Mean-field theory and entanglement in the transverse-field Ising model on a graph of five sites and five bonds

Each site has a spin ½ with Pauli matrices X, Y, Z, and a string is a product of these. Is the lowest energy of a product of single-site states also a lower bound on the lowest eigenvalue E₀?
  (a) H = 2Z₁Z₂ + 2Z₁Z₃ + 2Z₂Z₄ + 2Z₃Z₄ − 2Z₄Z₅ − 4X₁ − 5X₂ − 5X₃ − 5X₄ − 5X₅
  (b) H = −Z₁Z₂ − Z₁Z₃ − Z₂Z₄ − Z₃Z₄ − Z₄Z₅ − 3X₁ − 3X₂ − 3X₃ − 3X₄ − 3X₅

Bounds are rounded outwards (lower ones down, upper ones up). Percentages come from the rounded numbers as printed.

(a) Such a product, with Bloch vectors (xᵢ, yᵢ, zᵢ), has the energy E = 2z₁z₂ + 2z₁z₃ + 2z₂z₄ + 2z₃z₄ − 2z₄z₅ − 4x₁ − 5x₂ − 5x₃ − 5x₄ − 5x₅. Each vector has length at most 1, so with one Lagrange multiplier for each site,
  L = 4(x₁² + z₁²) + 5(x₂² + z₂²) + 5(x₃² + z₃²) + 5(x₄² + z₄²) + 5(x₅² + z₅²) ≤ 24,
and completing the squares gives
  2E + L + 24 = 4(x₁ − 1)² + 5(x₂ − 1)² + 5(x₃ − 1)² + 5(x₄ − 1)² + 5(x₅ − 1)² + (1/5)(−2z₄ + 5z₅)² + (2z₁ + z₂ + z₃)² + (1/4)(4z₂ − z₃ + 2z₄)² + (5/12)(3z₃ + 2z₄)² + (23/15)z₄².
So every product of single-site states, and every mixture of them, has E ≥ −(24 + 24)/2 = −24.

Now allow entanglement, and start from the state with X₁ = X₂ = X₃ = X₄ = X₅ = 1. With c = cos θ and s = sin θ, U = exp(iθG/2) has U†PU = cP + i·sPG if P anticommutes with G. Apply U in turn for
  G = Y₁Z₃, c₁ = 40/41, s₁ = −9/41
  G = Z₁Y₂, c₂ = 40/41, s₂ = −9/41
  G = Z₂Y₄, c₃ = 40/41, s₃ = −9/41
  G = Z₃Y₄, c₄ = 40/41, s₄ = −9/41
Only products of the fixed strings have nonzero means in the starting state, so ⟨Z₁Z₂⟩ = s₂ = −9/41, ⟨Z₁Z₃⟩ = s₁ = −9/41, ⟨Z₂Z₄⟩ = s₃c₄ + s₁s₂c₃s₄ = −634320/2825761, ⟨Z₃Z₄⟩ = s₁s₂s₃c₄ + c₃s₄ = −634320/2825761, ⟨Z₄Z₅⟩ = 0, ⟨X₁⟩ = c₁c₂ = 1600/1681, ⟨X₂⟩ = c₂c₃ = 1600/1681, ⟨X₃⟩ = c₁c₄ = 1600/1681, ⟨X₄⟩ = c₃c₄ − s₁s₂s₃s₄ = 2683039/2825761, ⟨X₅⟩ = 1. This gives ⟨H⟩ = 2·(−9/41) + 2·(−9/41) + 2·(−634320/2825761) + 2·(−634320/2825761) − 4·(1600/1681) − 5·(1600/1681) − 5·(1600/1681) − 5·(2683039/2825761) − 5 ≤ −24.8488. That is 3.5% deeper than the bound on products. So mean-field theory gives no lower bound, and every ground state is entangled.

On any set of mutually anticommuting strings P, Σ⟨P⟩² ≤ 1, because the operator Σ⟨P⟩P has the mean Σ⟨P⟩² and squares to that same number. These inequalities can be added with weights. The weighted sets
  4 × {Z₁Z₂, X₂}
  3 × {Z₁Z₃, X₁}
  1 × {Z₁Z₃, X₃}
  4 × {Z₂Z₄, X₄}
  3 × {Z₃Z₄, X₃}
  4 × {Z₄Z₅, X₅}
add up to 4⟨Z₁Z₂⟩² + 4⟨Z₁Z₃⟩² + 4⟨Z₂Z₄⟩² + 3⟨Z₃Z₄⟩² + 4⟨Z₄Z₅⟩² + 3⟨X₁⟩² + 4⟨X₂⟩² + 4⟨X₃⟩² + 4⟨X₄⟩² + 4⟨X₅⟩² ≤ 19. By Cauchy–Schwarz, with each squared coupling divided by its coefficient in that sum,
  ⟨H⟩² ≤ 19·(4/4 + 4/4 + 4/4 + 4/3 + 4/4 + 16/3 + 25/4 + 25/4 + 25/4 + 25/4) = 2033/3,
so all states have ⟨H⟩ ≥ −26.0321.

Hence −26.0321 ≤ E₀ ≤ −24.8488, a gap of 4.8% of the trial energy's depth below the spectrum's mean (at 0). Numerically (uncertified) E₀ ≈ −25.1057, so the lower bound has 78% of the slack.

(b) Here E = −z₁z₂ − z₁z₃ − z₂z₄ − z₃z₄ − z₄z₅ − 3x₁ − 3x₂ − 3x₃ − 3x₄ − 3x₅. With
  L = 3(x₁² + z₁²) + 3(x₂² + z₂²) + 3(x₃² + z₃²) + 3(x₄² + z₄²) + 3(x₅² + z₅²) ≤ 15,
we have
  2E + L + 15 = 3(x₁ − 1)² + 3(x₂ − 1)² + 3(x₃ − 1)² + 3(x₄ − 1)² + 3(x₅ − 1)² + (1/3)(−z₄ + 3z₅)² + (1/3)(3z₁ − z₂ − z₃)² + (1/24)(8z₂ − z₃ − 3z₄)² + (3/56)(7z₃ − 3z₄)² + (38/21)z₄².
So every product of single-site states has E ≥ −(15 + 15)/2 = −15.

Now allow entanglement, and take these blocks side by side (unnormalized, with Z = 1 on ↑):
  6|↑↑⟩ + 5|↑↓⟩ + 5|↓↑⟩ + 6|↓↓⟩ on sites 1 and 3, with ⟨X₁⟩ = ⟨X₃⟩ = 60/61, ⟨Z₁⟩ = ⟨Z₃⟩ = 0, ⟨Z₁Z₃⟩ = 11/61
  6|↑↑↑⟩ + 5|↑↑↓⟩ + 4|↑↓↑⟩ + 5|↑↓↓⟩ + 5|↓↑↑⟩ + 4|↓↑↓⟩ + 5|↓↓↑⟩ + 6|↓↓↓⟩ on sites 2, 4 and 5, with ⟨X₂⟩ = ⟨X₅⟩ = 50/51, ⟨Z₂⟩ = ⟨Z₄⟩ = 0, ⟨X₄⟩ = 49/51, ⟨Z₂Z₄⟩ = ⟨Z₄Z₅⟩ = 10/51
A term's mean is the product of its parts' means in the blocks. This gives ⟨H⟩ = −11/61 − 10/51 − 10/51 − 3·(60/61) − 3·(50/51) − 3·(60/61) − 3·(49/51) − 3·(50/51) ≤ −15.2388. That is 1.6% deeper than the bound on products, so the ground state is entangled.

The weighted sets
  1 × {Z₁Z₂, X₂}
  1 × {Z₁Z₃, X₁}
  1 × {Z₂Z₄, X₄}
  1 × {Z₃Z₄, X₃}
  1 × {Z₄Z₅, X₅}
add up to ⟨Z₁Z₂⟩² + ⟨Z₁Z₃⟩² + ⟨Z₂Z₄⟩² + ⟨Z₃Z₄⟩² + ⟨Z₄Z₅⟩² + ⟨X₁⟩² + ⟨X₂⟩² + ⟨X₃⟩² + ⟨X₄⟩² + ⟨X₅⟩² ≤ 5. By Cauchy–Schwarz,
  ⟨H⟩² ≤ 5·(1 + 1 + 1 + 1 + 1 + 9 + 9 + 9 + 9 + 9) = 250,
so all states have ⟨H⟩ ≥ −5√10 ≥ −15.8114.

Hence −15.8114 ≤ E₀ ≤ −15.2388, a gap of 3.8% of the trial energy's depth below the spectrum's mean (at 0). Numerically E₀ ≈ −15.4322, so the lower bound has 66% of the slack.